From density inequalities to an energy bound: Au⁶⁺

The gold ion Au⁶⁺ has 73 electrons and a fixed nucleus, with H = Σᵢ(−½∇ᵢ² − 79/rᵢ) + W (continuum, nonrelativistic, atomic units), where W sums 1/rᵢⱼ over 2628 pairs. A state with density ρ has kinetic energy T ≥ K∫ρ^(5/3) with K = 2.235 (Lieb–Thirring, with Frank, Hundertmark, Jex and Nam's constant), and ⟨W⟩ ≥ D(ρ) − C∫ρ^(4/3) with C = 1.68 (Lieb–Oxford), where D is the Hartree energy. Use them to bound Au⁶⁺'s lowest energy E.

Bounds are rounded outwards (lower ones down, upper ones up). Gaps and percentages come from the printed numbers.

The Hartree–Fock determinant [Xe] 4f¹⁴ 5d⁵ ⁶S gives E ≤ −17856. It has T = 17857 against K∫ρ^(5/3) = 13253, and a repulsion 336 below its Hartree energy against the allowance C∫ρ^(4/3) = 734 (ρ spherically averaged). So Lieb–Thirring gives away 4604, or 26% of T, and Lieb–Oxford 398.

Without W, Lieb–Thirring gives E ≥ −1.471 × 79² × 73^(1/3) ≥ −38369, where the exact shells give −79²(2/2 + 8/8 + 18/18 + 32/32 + 13/50) ≥ −26587. To keep W, use D(ρ) ≥ ∫Vρ − D(σ), which drops D(ρ − σ) ≥ 0. Here σ is a sum of Gaussians of charges q and radii a, with the potential V = Σq erf(r/a)/r. Then E ≥ 73μ − D(σ) + ∫min[Kρ^(5/3) − Cρ^(4/3) − (79/r − V + μ)ρ], minimized over ρ at each point. With (q, a) = (1.7, 0.01), (9.9, 0.049), (27.2, 0.16), (33.5, 0.49) and μ = −5, E ≥ −27402. That is still 815 below the bare shells.

Instead, apply Lieb–Thirring only to a share ε of T, just to tame the concave term, and keep the rest exact. As f(ρ) = εKρ^(5/3) − Cρ^(4/3) ≥ −C²ρ/(4εK), that costs about εT + 73C²/(4εK) = 17857ε + 23.0/ε, which suggests ε ≈ 0.036. The full bound is best at ε = 0.035, which leaves 73 electrons in h = −0.4825∇² − 79/r + V − C²/(0.14K), a shift of about 9.02. Then (q, a) = (1.3, 0.011), (5.2, 0.043), (15.7, 0.12), (32.9, 0.35), (17.9, 0.91) gives D(σ) ≤ 7023.20 (the unrounded sum of self-energies near 61.3, 251, 819, 1234, 140 and cross terms near 172, 191, 138, 28.9, 723, 547, 115, 1575, 345, 682) and, per electron, the lower bounds 1s² −2763.88, 2s² −466.70, 2p⁶ −448.03, 3s² −116.88, 3p⁶ −108.27, 3d¹⁰ −92.35, 4s² −33.15, 4p⁶ −29.53, 4d¹⁰ −22.94, 5s² −14.50, 4f¹⁴ −14.25, 5p⁶ −13.36, 5d⁵ −11.59, so E ≥ −11795.71 − 7023.20 ≥ −18819.

A better line under f is a tangent to its convex envelope g, taken at the local value of σ: f(ρ) ≥ g(σ) + g′(σ)(ρ − σ). For ε = 0.051, g = f above ρ = (C/(2εK))³ = 400, where the determinant has about 19 electrons. Now h = −0.4745∇² − 79/r + V + g′(σ), with (q, a) = (0.16, 0.0056), (1.2, 0.013), (5.2, 0.045), (15.6, 0.12), (33.5, 0.35), (17.2, 0.91). The tables give its terms at a few radii (adding V's parts as rounded), and then its filled levels beside the unscreened ones.

r | σ | V | g′(σ)
0.01 | 72500 | 16 + 87 + 128 + 146 + 108 + 21 = 506 | 237
0.03 | 8710 | 5 + 40 + 113 + 144 + 108 + 21 = 431 | 34.3
0.1 | 1020 | 2 + 12 + 52 + 119 + 105 + 21 = 311 | −3.30
0.3 | 74.1 | 0.5 + 4.0 + 17.3 + 52.0 + 86.5 + 20.6 = 180.9 | −6.19
1 | 1.27 | 0.2 + 1.2 + 5.2 + 15.6 + 33.5 + 15.1 = 70.8 | −6.19
3 | under 0.001 | 0.05 + 0.40 + 1.73 + 5.20 + 11.17 + 5.73 = 24.28 | −6.19

subshell | electrons | −79²/(1.898n²) | determinant's orbital energy | level ≥
1s | 2 | −3288 | −2710 | −2655.08
2s | 2 | −822 | −461 | −453.77
2p | 6 | −822 | −442 | −437.82
3s | 2 | −365 | −113 | −113.15
3p | 6 | −365 | −104 | −105.48
3d | 10 | −365 | −88.0 | −90.95
4s | 2 | −206 | −27.7 | −30.22
4p | 6 | −206 | −23.9 | −26.83
4d | 10 | −206 | −17.0 | −20.50
4f | 14 | −206 | −7.63 | −11.90
5s | 2 | −132 | −6.95 | −11.77
5p | 6 | −132 | −5.59 | −10.68
5d | 5 | −132 | −3.62 | −8.92

With D(σ) ≤ 7036.72 (the unrounded sum of self-energies near 1.82, 44.2, 240, 809, 1279, 130 and cross terms near 15.3, 20.7, 23.4, 17.3, 3.41, 150, 175, 130, 25.6, 714, 557, 111, 1594, 330, 667) and ∫[σg′(σ) − g(σ)] ≤ 256.75, E ≥ −11338.54 − 7036.72 − 256.75 ≥ −18633. Other shares, with σ refitted, give:

ε | constant shift: E ≥ | tangent: E ≥ | gain
0.01 | −20007 | −20005 | 2
0.03 | −18835 | −18741 | 94
0.1 | −19703 | −18777 | 926
0.2 | −22021 | −19273 | 2748

Evaluating each step in the determinant splits the gap (uncertified):

step | constant, ε = 0.035 | tangent, ε = 0.051
Lieb–Oxford | 398 | 398
Lieb–Thirring on εT | 161 | 235
replacing f by a line | 389 | 133
D(ρ − σ) | 2 | 1
the rest (orbital relaxation, mesh and rounding) | 13 | 10

The pointwise, constant and tangent bounds miss the determinant by 53%, 5.4% and 4.4% of its energy. In the last, Lieb–Oxford causes 51% of the gap. The bound −18633 closes 91% of the bare shells' gap. Onsager's smearing, which needs no share of T, gives the best bound, E ≥ −18180. The pointwise, constant and tangent bounds took 0.9, 2 and 9 seconds, but the constant one started from the σ of Onsager's bound, which took 8.